20 spin-polarized electrons on Haldane's sphere at 2l = 25 with V₁ repulsion

N = 20 spin-polarized electrons share the 26 orbitals of one Landau level on a sphere, a finite shell with l = 25/2. That is the value 2l = (5/4) N of the conjugate Laughlin ν = 4/5 state. With n_m the number of pairs of angular momentum 2l − m (m odd), and Haldane's pseudopotentials V_m as coefficients,
H = n₁.
Bound the ground-state energy E.

After allowing for any numerical error, bounds are rounded outwards (lower ones down, upper ones up), and the certificate's constant down. Gaps come from the printed numbers.

The 13 numbers n_m ≥ 0 sum to 190. Spread evenly over the pair states they give 28.64615, the mean energy of all 230,230 states. The occupations 11001111111111000111111110 of the L_z orbitals give E ≤ 26.80038. An unrestricted determinant (0.2 s) gives E ≤ 26.45232. The best vector in 5,444 occupation states (1 s) gives E ≤ 26.38462. Gaps to the best upper bound are given as shares of the 2.26153 gained below that mean.

Minimizing ⟨H⟩ over mean n_m, under conditions that every state obeys, bounds E from below. The rank-k density multipole has the square G_k = 20 + 2 Σ R_k(m) n_m ≥ 0, where the 6j symbol in R_k(m) = 26(−1)^m{25/2 25/2 25−m; 25/2 25/2 k} makes it a polynomial in x = (25 − m)(26 − m)/337.5 − 1: R₁ = x, R₂ = (675 x² + 2 x − 225)/448. The six holes form h_m = n_m − (7/13) w_m ≥ 0 pairs in a channel of w_m states, so n₁ ≥ 343/13, n₃ ≥ 315/13, n₅ ≥ 287/13 and so on.
The G_k with k ≤ 3 leave the bound at the trivial 0.
With G₁, …, G₄ alone, the minimum 12.69757 has n₁ ≈ 12.697577, n₃ ≈ 67.21, n₉ ≈ 1.81, n₁₁ ≈ 88.72 and n₂₅ ≈ 19.56, where R₄ ≈ −0.277, −0.315, 0.253, −0.060, 1.000 and G₁ = G₂ = G₃ = G₄ = 0. Dually, with rounded multipliers, every V_m ≥ 0.2068 + 0.6955 R₁ + 0.8314 R₂ + 0.7381 R₃ + 0.3954 R₄, and Σ R_k n_m ≥ −10, so E ≥ 190·0.2068 − 10·2.6604 ≥ 12.68800.
With G₁, …, G₅ alone, the minimum 18.22181 has n₁ ≈ 18.2218199, n₃ ≈ 52.28, n₇ ≈ 4.61, n₉ ≈ 69.67, n₁₇ ≈ 31.23 and n₁₉ ≈ 13.99, where R₅ ≈ −0.438, 0.048, 0.053, −0.297, 0.421, 0.195 and G₁ = G₂ = G₃ = G₄ = G₅ = 0. Dually, again with rounded multipliers, every V_m ≥ 0.2660 + 0.7375 R₁ + 0.9258 R₂ + 0.8226 R₃ + 0.5276 R₄ + 0.2201 R₅, so E ≥ 190·0.2660 − 10·3.2336 ≥ 18.20400.
With G₁, …, G₆ alone, the minimum 18.83566 has n₁ ≈ 18.83566, n₃ ≈ 49.89, n₇ ≈ 16.04, n₉ ≈ 54.82, n₁₅ ≈ 15.80, n₁₇ ≈ 28.78 and n₂₅ ≈ 5.84, where R₆ ≈ −0.461, 0.317, −0.315, −0.129, −0.018, −0.367, 1.000 and G₁ = G₂ = G₃ = G₄ = G₅ = G₆ = 0.
With G₁, …, G₁₀ alone, the minimum 19.08258 has n₁ ≈ 19.082588, n₃ ≈ 48.63, n₇ ≈ 29.18, n₉ ≈ 19.36, n₁₁ ≈ 34.47, n₁₃ ≈ 0.667, n₁₇ ≈ 16.55, n₁₉ ≈ 21.83 and n₂₅ ≈ 0.234, where R₁₀ ≈ −0.100, −0.320, −0.195, −0.007, 0.238, −0.225, 0.326, −0.018, 1.000 and G₁ = G₂ = G₃ = G₄ = G₅ = G₆ = G₉ = G₁₀ = 0.
Each row gives the bound, and the multipole that its minimum violates most, both from unrounded n_m.
conditions | E ≥ | gap | worst multipole | time
G_k, k ≤ 3 | 0.00000 | 1167% | G₄ = −104 | 1 ms
G_k, k ≤ 4 | 12.69757 | 605% | G₁₁ = −97 | 2 ms
G_k, k ≤ 5 | 18.22181 | 361% | G₉ = −53 | 2 ms
G_k, k ≤ 6 | 18.83566 | 334% | G₉ = −62 | 3 ms
G_k, k ≤ 8 | 18.83566 | 334% | G₉ = −62 | 4 ms
G_k, k ≤ 10 | 19.08258 | 323% | G₁₁ = −45 | 5 ms
G_k, k ≤ 12 | 20.55786 | 258% | G₁₃ = −16 | 7 ms
G_k, k ≤ 16 | 21.19168 | 230% | G₁₇ = −4.1 | 9 ms
G_k, k ≤ 20 | 21.19996 | 229% | G₂₂ = −1.6 | 8 ms
G_k, k ≤ 25 | 21.24455 | 227% | all ≥ 0 | 9 ms
all G_k, holes | 26.38461 | 0.00044% | all ≥ 0 | 30 ms

A rounded certificate for the full linear program subtracts
h₁
from H, leaving the constant 26.38461538 and pair energies ≥ 0.00000000. So E ≥ 0 + 26.38461538 ≥ 26.38461.

In all, 26.38461 ≤ E ≤ 26.38462.

The mean n_m for m ≤ 19 at each optimum, and the structure factor from all the unrounded n_m (uncertified):
m | x | spread evenly | linear program | best trial
1 | 0.78 | 28.65 | 26.38 | 26.38
3 | 0.50 | 26.31 | 29.82 | 26.99
5 | 0.24 | 23.97 | 22.08 | 24.46
7 | 0.01 | 21.63 | 19.92 | 21.90
9 | −0.19 | 19.29 | 18.19 | 19.40
11 | −0.38 | 16.95 | 20.36 | 17.05
13 | −0.54 | 14.62 | 13.46 | 14.73
15 | −0.67 | 12.28 | 11.31 | 12.47
17 | −0.79 | 9.94 | 10.39 | 10.07
19 | −0.88 | 7.60 | 7.00 | 7.70
G_k/20 for k = 1, …, 12, linear program: 0, 0.41, 0, 0.32, 0, 0.73, 0.41, 0.35, 0.11, 0.32, 0, 0.06.
Best trial: 0.06, 0.12, 0.19, 0.29, 0.36, 0.36, 0.33, 0.31, 0.27, 0.25, 0.23, 0.23.

With the same H and other fluxes:
2l | E ≥ | E ≤
23 | 30.00000 | 30.00001
24 | 28.19999 | 28.20001
25 | 26.38461 | 26.38462
26 | 24.55555 | 24.55556
The cusp E(24) + E(26) − 2E(25) lies between −0.01370 and −0.01365, so it is negative.